The lowest band of an electron near a hard edge in a reversing magnetic field

H = −∂²/∂x² + (−i∂/∂y − A(x))² acts in the continuum half-plane, with ψ = 0 at x = 0. The field B = A′ is 0.5 for 0 < x < 1, −1 for 1 < x < 2 and 1 for x > 2, and A(0) = 0. Enclose E, the bottom of the spectrum.

Bounds are rounded outwards (lower ones down, upper ones up), and the least values of G and the parabolas' minima are rounded down. Gaps come from the printed numbers.

Here A = ½x, −x + 1.5 and x − 2.5 in turn. For ψ = e^(iky)f(x), the potential for f is (A − k)², with lowest level E(k). The commutator of the two velocities gives H ≥ B ≥ −1. Keeping some kinetic energy, H ≥ −0.7975∂²/∂x² + 0.45B, a potential with steps 0.225, −0.45 and 0.45 whose spectrum starts above 0.381.

From above, take f = 4x − x² on 0 < x < 4, and 0 elsewhere.
x | ∫f² | ∫f′² | ∫Af² | ∫A²f²
0 to 1 | 53/15 | 28/3 | 77/60 | 211/420
1 to 2 | 203/15 | 4/3 | −3/5 | 153/140
2 to 4 | 256/15 | 32/3 | 32/15 | 352/105
The best k is ⟨A⟩ ≈ 0.0825, with energy 0.6250 + 0.1449 − 0.0068, so E ≤ 0.764.

At k = 0.1, for any continuous F, expanding ∫(f′ + Ff)² ≥ 0 bounds E(k) by the least of G = F′ − F² + (A − 0.1)².
x | F | G | least
0 to 0.25 | −2 + 4.4x | 0.41 + 17.5x − 19.11x² | 0.410
0.25 to 0.5 | −1.21 + 1.24x | −0.2141 + 2.9008x − 1.2876x² | 0.430
0.5 to 0.75 | −0.97 + 0.76x | −0.1709 + 1.3744x − 0.3276x² | 0.434
0.75 to 1 | −0.79 + 0.52x | −0.0941 + 0.7216x − 0.0204x² | 0.435
1 to 1.25 | −0.71 + 0.44x | 1.8959 − 2.1752x + 0.8064x² | 0.436
1.25 to 1.5 | −0.71 + 0.44x | 1.8959 − 2.1752x + 0.8064x² | 0.429
1.5 to 1.75 | −0.65 + 0.4x | 1.9375 − 2.28x + 0.84x² | 0.407
1.75 to 2 | −0.44 + 0.28x | 2.0464 − 2.5536x + 0.9216x² | 0.400
2 to 2.25 | −0.52 + 0.32x | 6.8096 − 4.8672x + 0.8976x² | 0.402
2.25 to 2.5 | −0.97 + 0.52x | 6.3391 − 4.1912x + 0.7296x² | 0.421
2.5 to 2.75 | −1.27 + 0.64x | 5.7871 − 3.5744x + 0.5904x² | 0.422
2.75 to 3 | −1.38 + 0.68x | 5.5356 − 3.3232x + 0.5376x² | 0.404
3 to 3.25 | −1.5 + 0.72x | 5.23 − 3.04x + 0.4816x² | 0.432
3.25 to 3.5 | −1.5 + 0.72x | 5.23 − 3.04x + 0.4816x² | 0.436
above 3.5 | −2.13 + 0.9x | 3.1231 − 1.366x + 0.19x² | 0.667
So E(0.1) ≥ 0.400, against an uncertified estimate of 0.656.

Outside −3 ≤ k ≤ 3, |A − k| ≥ 2.5 for 0 ≤ x ≤ 2. Any zero of A − k then has 2.5 magnetic lengths of uniform field on each side. Cut out with Neumann ends, that oscillator starts above 0.98|B|, and the potential is higher everywhere else, so E(k) ≥ 0.98. In between, E(k) − k² is a minimum of functions linear in k, so it's concave and lies above its chords. Fine step potentials bound E(k) at each node:
k | E(k) ≥ | parabola below E back to the last node (rounded) | its minimum
−3 | 9.418 | – | –
0 | 0.669 | k² + 0.0837k + 0.6690 | 0.667 at −0.04
0.13 | 0.654 | k² − 0.2454k + 0.6690 | 0.653 at 0.12
0.2 | 0.656 | k² − 0.3014k + 0.6763 | 0.653 at 0.151
0.4 | 0.695 | k² − 0.4050k + 0.6970 | 0.655 at 0.20
1 | 0.926 | k² − 1.0150k + 0.9410 | 0.683 at 0.51
2 | 0.999 | k² − 2.9270k + 2.8530 | 0.711 at 1.46
3 | 0.999 | k² − 5.0000k + 6.9990 | 0.749 at 2.50
The weakest stretch, 0.13 to 0.2, gives E ≥ 0.653.

Finite elements at k = 0.146 give E ≤ 0.654522. Adding nodes where the bound is weakest, with each E(k) bounded to five places:
nodes | weakest k | lower | gap/max abs(B) | seconds
2 | 0.70 | −4.3 | 5.0 | 0.5
4 | 0.06 | 0.04 | 0.61 | 0.8
7 | 0.13 | 0.6520 | 0.0025 | 1
9 | 0.14 | 0.654450 | 7.2e-5 | 2
With 9 nodes, the parabolas stay above the unrounded upper bound outside [0.13, 0.2], so any minimizing k lies there.

At k = 0.146, ⟨x⟩ ≈ 2.16, ⟨(A − k)²⟩ ≈ 0.207 and E″ ≈ 1.4, and the regions hold 0.0780, 0.3547 and 0.5673 of the state (uncertified). The band dips at least 0.345 below the bulk Landau level 1.